Three strictly correlated electrons in a dot of 16 squares

In the continuous plane, the density ρ is constant on unit squares, listed with their lowest corners: A (0,0) 0.1, B (0,1) 0.1, C (1,1) 0.1, D (2,1) 0.1, E (3,1) 0.15, F (1,2) 0.15, G (2,2) 0.15, H (3,2) 0.2, J (0,3) 0.15, K (1,3) 0.2, L (2,3) 0.2, M (3,3) 0.25, P (1,4) 0.25, Q (2,4) 0.3, R (3,4) 0.3, Y (1,5) 0.3. Pairs at distance d repel with w = 1/d. V is the least mean repulsion of any plan, a joint distribution of the 3 positions with density ρ.

Bounds on V are rounded outwards (lower ones down, upper ones up). Gaps come from the printed numbers.

With ∫rρ = (6.7, 10.25) and ∫r²ρ = 58.80, the mean d² of a pair is at most (58.80 − 149.95/3) ≈ 8.82, which would need a fixed centre of mass. As w is falling and convex in d², V ≥ 1.010.

A plan on cell centres becomes a continuous one, with the same distances, when all particles slide together across their cells. This one gives V ≤ 1.197:
probability | cells | d² | repulsion, rounded
0.1 | ALY | 13, 26, 5 | 0.2774 + 0.1961 + 0.4472 = 0.9207
0.05 | BHQ | 10, 13, 5 | 0.3162 + 0.2774 + 0.4472 = 1.0408
0.05 | BLY | 8, 17, 5 | 0.3536 + 0.2425 + 0.4472 = 1.0433
0.1 | CMP | 8, 9, 5 | 0.3536 + 0.3333 + 0.4472 = 1.1341
0.05 | DKR | 5, 10, 5 | 0.4472 + 0.3162 + 0.4472 = 1.2106
0.05 | DLY | 4, 17, 5 | 0.5000 + 0.2425 + 0.4472 = 1.1897
0.05 | EKQ | 8, 10, 2 | 0.3536 + 0.3162 + 0.7071 = 1.3769
0.1 | EKR | 8, 9, 5 | 0.3536 + 0.3333 + 0.4472 = 1.1341
0.05 | FMQ | 5, 5, 2 | 0.4472 + 0.4472 + 0.7071 = 1.6015
0.1 | FMY | 5, 9, 8 | 0.4472 + 0.3333 + 0.3536 = 1.1341
0.15 | GPR | 5, 5, 4 | 0.4472 + 0.4472 + 0.5000 = 1.3944
0.15 | HJQ | 10, 5, 5 | 0.3162 + 0.4472 + 0.4472 = 1.2106

For a lower bound, take any plan and round each coordinate up or down at random, independently and without bias, to a mesh of spacing h. That adds a variance of h²/6 on average, so if w″ ≤ κ the repulsion rises by at most κh²/6 for each pair and axis, or κh² in all. Lowering 1/d to (3c² − d²)/(2c³) for d < c makes κ = 2/c³. Whatever the plan, each cell's weight goes equally to its corners, giving node occupations m. So for any potential u on the nodes, the rounded plan costs at least the mesh bound, Σmu + min(repulsion − Σu), minimized over all their configurations. For h = 1 and c = 2.7, with an optimal u rounded:
y = 0, x = 0, 1: m = 0.025, 0.025; u = 0, 0.043
y = 1, x = 0, 1, 2, 3, 4: m = 0.05, 0.075, 0.05, 0.0625, 0.0375; u = 0.089, 0.17, 0.226, 0.204, 0.126
y = 2, x = 0, 1, 2, 3, 4: m = 0.025, 0.0875, 0.125, 0.15, 0.0875; u = 0.182, 0.316, 0.384, 0.369, 0.243
y = 3, x = 0, 1, 2, 3, 4: m = 0.0375, 0.125, 0.175, 0.2, 0.1125; u = 0.261, 0.446, 0.547, 0.506, 0.336
y = 4, x = 0, 1, 2, 3, 4: m = 0.0375, 0.15, 0.2375, 0.2625, 0.1375; u = 0.261, 0.449, 0.542, 0.512, 0.352
y = 5, x = 1, 2, 3, 4: m = 0.1375, 0.2125, 0.15, 0.075; u = 0.35, 0.434, 0.398, 0.268
y = 6, x = 1, 2: m = 0.075, 0.075; u = 0.17, 0.226
Rounded down, Σmu is 1.1426 and the minimum is −0.1011, with particles at (3, 2), (0, 3) and (3, 5).

Finer meshes, with upper bounds from sliding plans across cells of side h (the best of which stands for V in gap/V), give
h | nodes | c | mesh bound | κh², rounded up | V ≥ | V ≤ | gap/V | time
1 | 28 | 2.7 | 1.041 | 0.102 | 0.939 | 1.197 | 23% | 0.03 s
1/2 | 87 | 2.3 | 1.107 | 0.042 | 1.065 | 1.155 | 7.9% | 0.1 s
1/3 | 178 | 2.2 | 1.119 | 0.021 | 1.098 | 1.148 | 4.4% | 0.7 s
1/4 | 301 | 2.2 | 1.121 | 0.012 | 1.109 | 1.145 | 3.1% | 3 s

Averages over the finest plan (uncertified):
one electron in | the others' centre | nearest neighbour
A, around (0.5, 0.5) | (2.4, 4.0) | 3.4
B, around (0.5, 1.5) | (2.7, 3.8) | 3.1
C, around (1.5, 1.5) | (2.4, 4.4) | 2.6
D, around (2.5, 1.5) | (2.4, 4.3) | 2.6
E, around (3.5, 1.5) | (2.0, 4.2) | 2.7
F, around (1.5, 2.5) | (2.6, 4.4) | 2.3
G, around (2.5, 2.5) | (2.2, 4.2) | 2.3
H, around (3.5, 2.5) | (1.6, 3.8) | 2.3
J, around (0.5, 3.5) | (3.0, 3.3) | 2.4
K, around (1.5, 3.5) | (3.1, 3.4) | 2.1
L, around (2.5, 3.5) | (1.8, 3.3) | 2.2
M, around (3.5, 3.5) | (1.4, 3.5) | 2.2
P, around (1.5, 4.5) | (2.6, 2.8) | 2.2
Q, around (2.5, 4.5) | (2.0, 2.6) | 2.1
R, around (3.5, 4.5) | (2.0, 3.0) | 2.2
Y, around (1.5, 5.5) | (2.5, 2.8) | 2.4